Contact forces on a line: energy bounds for AABBC with masses 1 : 2 : 2

Particles on a continuous line, at zero total momentum, have H = Σpᵢ²/2mᵢ − Σgᵢⱼ δ(xᵢ − xⱼ), with ħ = 1, masses m_A = 1, m_B = 2 and m_C = 2, and couplings g_AA = 1, g_AB = 2, g_AC = 1, g_BB = 0 and g_BC = 2. Like particles are bosons. Bound the bottom E of the spectrum of AABBC, and test its stability.

Bounds given as decimals are rounded outwards (lower ones down, upper ones up), and decimal values of ε down. Percentages come from the printed numbers.

Pairs. If the kinetic energy is shared out as Σaᵢⱼpᵢⱼ², with pᵢⱼ conjugate to xᵢ − xⱼ, each attractive pair contributes at least −g²/4a. With μ the reduced mass, the naive a = 1/(8μ) drops the pairs' overall motion, and Hall and Post's a = (mᵢ + mⱼ)/(2μΣm) does not. Their optimized version also mixes spectators' momenta into each pᵢⱼ (particles are numbered alphabetically). Percentages are gaps to the best upper bound, relative to its size.
The attractive pairs AA, AB, AC and BC get a = (1/4, 3/16, 3/16, 1/8) and E ≥ −1 + 4 × (−16/3) + 2 × (−4/3) + 2 × (−8) = −41 (136%), or a = (1/4, 9/32, 9/32, 1/4) and E ≥ −1 + 4 × (−32/9) + 2 × (−8/9) + 2 × (−4) = −25 (44%). With p₁₂ = (p₁ − p₂)/2, p₁₃ = (p₁ − p₃)/2 − (27/176)p₂ − (13/176)p₄ − (7/44)p₅, p₁₅ = (p₁ − p₅)/2 − (5/36)p₂ − (13/90)(p₃ + p₄) and p₃₅ = (p₃ − p₅)/2 + (1/62)(p₁ + p₂) − (13/124)p₄, the shares can be a = (0.21465, 0.37295, 0.18180, 0.31302), rounded down, and E ≥ −21.03 (21%).

Orderings. Cut space into the orderings of the particles, and split each contact's g into shares y and y′ for the two orderings that meet there. In one ordering, give the particles numbers u that step up by y from left to right. Completing the squares |∂ᵢΨ + 2mᵢuᵢΨ|², with Σmu shifted to 0, absorbs those shares and leaves the energy ε = −2[Σmu² − (Σmu)²/Σm], so E ≥ min ε. One choice is y = g/2. Another is Barta's, 2mᵢuᵢ = −∂ᵢ ln ψ for ψ = exp(−Σκᵢⱼ|xᵢ − xⱼ|) with κ = μg, and then ε is ψ's local energy. Mirror images are counted together.
Here κ = 1/2 (AA), 4/3 (AB), 2/3 (AC), 0 (BB) and 2 (BC).
ordering | ε for y = g/2 | 2mu from ψ | its ε
AABBC | −167/16 | −23/6, −17/6, 2/3, 2/3, 16/3 | −673/36
AABCB | −375/16 | −23/6, −17/6, 2/3, 4/3, 14/3 | −625/36
AACBB | −143/16 | −23/6, −17/6, −8/3, 14/3, 14/3 | −865/36
ABABC | −31 | −23/6, −2, −1/6, 2/3, 16/3 | −187/12
ABACB | −22 | −23/6, −2, −1/6, 4/3, 14/3 | −57/4
ABBAC | −43/4 | −23/6, −2, −2, 5/2, 16/3 | −235/12
ABBCA | −143/16 | −23/6, −2, −2, 4, 23/6 | −745/36
ABCAB | −343/16 | −23/6, −2, 0, 7/6, 14/3 | −521/36
ABCBA | −24 | −23/6, −2, 0, 2, 23/6 | −601/36
ACABB | −10 | −23/6, −4, −3/2, 14/3, 14/3 | −841/36
ACBAB | −415/16 | −23/6, −4, 2, 7/6, 14/3 | −665/36
BAABC | −447/16 | −14/3, −7/6, −1/6, 2/3, 16/3 | −481/36
BAACB | −311/16 | −14/3, −7/6, −1/6, 4/3, 14/3 | −433/36
BABAC | −115/4 | −14/3, −7/6, −2, 5/2, 16/3 | −625/36
BACAB | −19 | −14/3, −7/6, 0, 7/6, 14/3 | −49/4
BBAAC | −191/16 | −14/3, −14/3, 3/2, 5/2, 16/3 | −89/4
Halving is limited by ABABC, where u = (0, 1, 2, 3, 4) and E ≥ −2[56 − 18²/8] = −31 (79%). Barta's choice is limited by AACBB, and gives E ≥ −865/36 (38%).

Best shares. Maximizing min ε, with y + y′ ≥ g at each contact, is a convex problem, whose solution is rounded here. The last column compares its multipliers with the orderings' probabilities in the best one-term trial state, each rounded so that they add up to 1.
ordering | y | ε | probability
AABBC | 0.5, 1.465, 0, 1.196 | −17.47 | 0.074 / 0.073
AABCB | 0.5, 1.282, 0.508, 0.804 | −17.48 | 0.079 / 0.077
AACBB | 0.5, 0.694, 1.492, 0 | −17.47 | 0.067 / 0.057
ABABC | 1.269, 0.535, 0.46, 1.061 | −17.46 | 0.071 / 0.075
ABACB | 1.145, 0.718, 0.448, 0.939 | −17.47 | 0.074 / 0.080
ABBAC | 1.395, 0, 1.54, 0.201 | −17.48 | 0.066 / 0.064
ABBCA | 1.388, 0, 1.355, 0.799 | −17.46 | 0.099 / 0.092
ABCAB | 1.119, 0.801, 0.552, 0.764 | −17.45 | 0.077 / 0.083
ABCBA | 1.236, 0.645, 0.645, 1.236 | −17.49 | 0.056 / 0.056
ACABB | 0.791, 0.306, 1.582, 0 | −17.47 | 0.057 / 0.048
ACBAB | 0.808, 1.199, 0.418, 0.612 | −17.48 | 0.071 / 0.068
BAABC | 0.731, 0.5, 0.611, 0.962 | −17.46 | 0.049 / 0.056
BAACB | 0.855, 0.5, 0.454, 1.038 | −17.46 | 0.049 / 0.059
BABAC | 0.605, 0.431, 1.389, 0.192 | −17.48 | 0.048 / 0.048
BACAB | 0.881, 0.546, 0.546, 0.881 | −17.49 | 0.025 / 0.031
BBAAC | 0, 1.569, 0.5, 0.209 | −17.46 | 0.038 / 0.033
So E ≥ −17.49, and with six decimals in y, E ≥ −17.47 (0.63%, 0.1 s).

Upper bounds. The state exp(−Σ c × gap between neighbours) is continuous if each rate c depends only on the two groups that the gap separates, and an ordering then has weight Π1/c, as does its mirror image.
Barta's ψ has c = 23/6 (A|ABBC), 14/3 (B|AABC), 16/3 (C|AABB), 20/3 (AA|BBC), 35/6 (AB|ABC), 47/6 (AC|ABB), 28/3 (BB|AAC) and 6 (BC|AAB), and the weighted mean of its ε gives E ≤ −17.12. Rates (3.7, 5, 5.3, 6.4, 6.2, 7.6, 8.8, 6.5) give −17.29, and a sum of six such terms gives −17.36 (11 s).

Result. The same method bounds the fragments, whose energies are the break-up thresholds. For the whole cluster, −17.47 ≤ E ≤ −17.36. The thresholds obey E(ABBC) ≥ −9.86, E(AABC) ≥ −8.41, E(AABB) ≥ −8.05 and E(ABC) + E(AB) ≥ −5.91, and the rest are no lower than the last, so AABBC is stable by at least 7.5.